The quadrupole moment Θ_xx of HPF⁻ from density matrices under an energy cap

HPF⁻ lies in the yz plane, with z pointing from P to F and H on the +y side. It has P–H = 1.46 Å, P–F = 1.74 Å and ∠HPF = 96°. Ĥ is the Coulomb Hamiltonian of 12 electrons (14 more are frozen) in 8 orbitals: 7a′² 8a′² 2a″² 9a′² 10a′² 3a″² of Hartree–Fock (RHF) in aug-cc-pVDZ, and the 2 virtual combinations closest to the STO-3G space. Its rounded integrals define a finite-basis problem, not the continuum one. Energies are in mEh, with totals counted from E(RHF) = −440.766 Eh. The Fock levels are 7a′ −574 (55% on P), 8a′ −419 (85% on F), 2a″ −412 (96% on F), 9a′ −376 (59% on F), 10a′ −189 (66% on P), 3a″ −50 (95% on P), 11a′ 521 (81% on P) and 12a′ 651 (58% on P). Percentages are uncertified weights of orbitals on atoms and, below, of vectors in excitations i → a of the RHF determinant (only the largest are listed).

ψ is the lowest of 184 ¹A′ states (in Cs), and A is the quadrupole moment Θ_xx, ½Σq(3x² − r²) over all charges q, about the centre of nuclear charge (in ea₀²). Operators are projected on these states. Enclose ⟨A⟩ in ψ by semidefinite programs over the 616 elements of the one- and two-electron density matrices, given the electron number N, the spin S and an upper bound U on the energy. Bounds are rounded outwards. Widths are taken from the printed bounds; other table entries, intermediate steps and diagnostics use unrounded values.

The one-electron matrix of A has the rounded eigenvalues −2.93, −0.3, 1.43, 1.49, 2.39, 2.59, 2.84, 5.08, and the nuclei and frozen electrons add −19.70. Filling the unrounded ones from either end with 6 pairs gives A₋ = −10.4 ≤ A ≤ A₊ = 12. Shell by shell, RHF gives −19.695 (nuclei and frozen electrons) + 2×1.722 (7a′) + 2×2.514 (8a′) + 2×1.323 (2a″) + 2×2.742 (9a′) + 2×2.828 (10a′) − 2×2.766 (3a″) ≈ −2.97. Every state has ⟨O†O⟩ ≥ 0 for O ~ aa (D), a†a† (Q) and a†a (G), and ⟨O†O + OO†⟩ ≥ 0 for aaa (T1). For O ~ a†a that keep its spin and spatial symmetry, the eigenstate ψ also obeys 16 Brillouin equations ⟨[Ĥ, O]⟩ = 0 (B) and, being the lowest, stability, ⟨[O†, [Ĥ, O]]⟩ ≥ 0 (St). So ⟨A⟩ lies between the extremes of A over all density matrices that pass these tests and have ⟨Ĥ⟩ ≤ U; no gap is needed. With U = −28.63, from full CI, verified dual solutions give these intervals, whose widths are in units of 0.0855, the distance from RHF's −2.9690 to the uncertified true −3.0545:
conditions | largest block | seconds | energy ≥ | ⟨A⟩ | width
D and occupations ≤ 2 | 24 | 0.36 | −10135 | [−10.4, 12.0] | 260
DQ | 24 | 0.67 | −45 | [−4.1, −2.2] | 22
DQG | 40 | 1.5 | −29.8 | [−3.30, −2.82] | 5.6
DQG + B | 40 | 1.4 | −29.8 | [−3.104, −3.006] | 1.1
DQG + T1 | 94 | 4.2 | −29.33 | [−3.25, −2.86] | 4.6
DQG + T1 + B | 94 | 4.3 | −29.33 | [−3.092, −3.014] | 0.91

B removes 80% of the DQG width. It cannot raise the energy bound, since the relaxed set is closed under orbital rotations. T1 takes the distance from that bound to U from 1.17 to 0.7, for which a square-root law predicts a width of 0.48×√(0.7/1.17) ≈ 0.37; it is 0.39. Keeping occupations between 0 and 2, DQG + B gives [−3.12, −2.98] without D, [−3.29, −2.39] without Q and [−3.34, −2.75] without G.

On states of this N and S, with the squares O†O sorted by O's spin, the DQG certificates read, with rounded multipliers, A + 3.30 ⪰ 0.109(U − Ĥ) + squares, whose mean in ψ includes 45% from singlet G, 23% from triplet G and 20% from singlet Q; and −2.82 − A ⪰ 0.109(U − Ĥ) + squares, whose mean in ψ includes 42% from singlet G, 24% from triplet G and 21% from singlet Q. DQG's extreme one-electron density matrices (uncertified) differ most in:
element | of A | at the minimum | in ψ | at the maximum
7a′–11a′ | 1.17 | −0.045 | −0.020 | 0.003
10a′–11a′ | 0.62 | −0.021 | 0.002 | 0.025
10a′–12a′ | 1.08 | −0.016 | 0.007 | 0.028
7a′–12a′ | 1.25 | −0.032 | −0.011 | 0.011
The minimum has |⟨[Ĥ, O]⟩| = 45 for the rotation of 7a′ into 12a′, and a violated doublet T1 condition, led by a(10a′) a(11a′) a(11a′). The maximum has |⟨[Ĥ, O]⟩| = 45 for the rotation of 7a′ into 12a′, and a violated doublet T1 condition, led by a(10a′) a(11a′) a(11a′).

Looser caps give these intervals, beside the extremes over genuine states under the same cap:
cap U | all ¹A′ states (uncertified) | DQG | DQG + B | DQG + B + St
none | – | [−10.4, 12.0] | [−7.5, 9.0] | [−6.0, 8.4]
0 (RHF) | [−4.3, −1.8] | [−4.3, −1.8] | [−3.33, −2.48] | [−3.33, −2.48]
−28.1 (CISD) | [−3.22, −2.89] | [−3.35, −2.76] | [−3.12, −2.99] | [−3.12, −2.99]
−28.63 (full CI) | [−3.074, −3.035] | [−3.30, −2.82] | [−3.104, −3.006] | [−3.104, −3.006]

Under the RHF and CISD caps, DQG + B gives a narrower interval than perfect knowledge of which density matrices belong to states would. With no cap, B and St leave 64% of DQG's interval, and B alone 74%. The RHF value, −2.96901, is first excluded by DQG + B, and DQG + T1 + B proves that correlation in this space lowers ⟨A⟩ by 0.044 to 0.123 ea₀². ⟨A⟩ is negative, as DQ is the first to prove.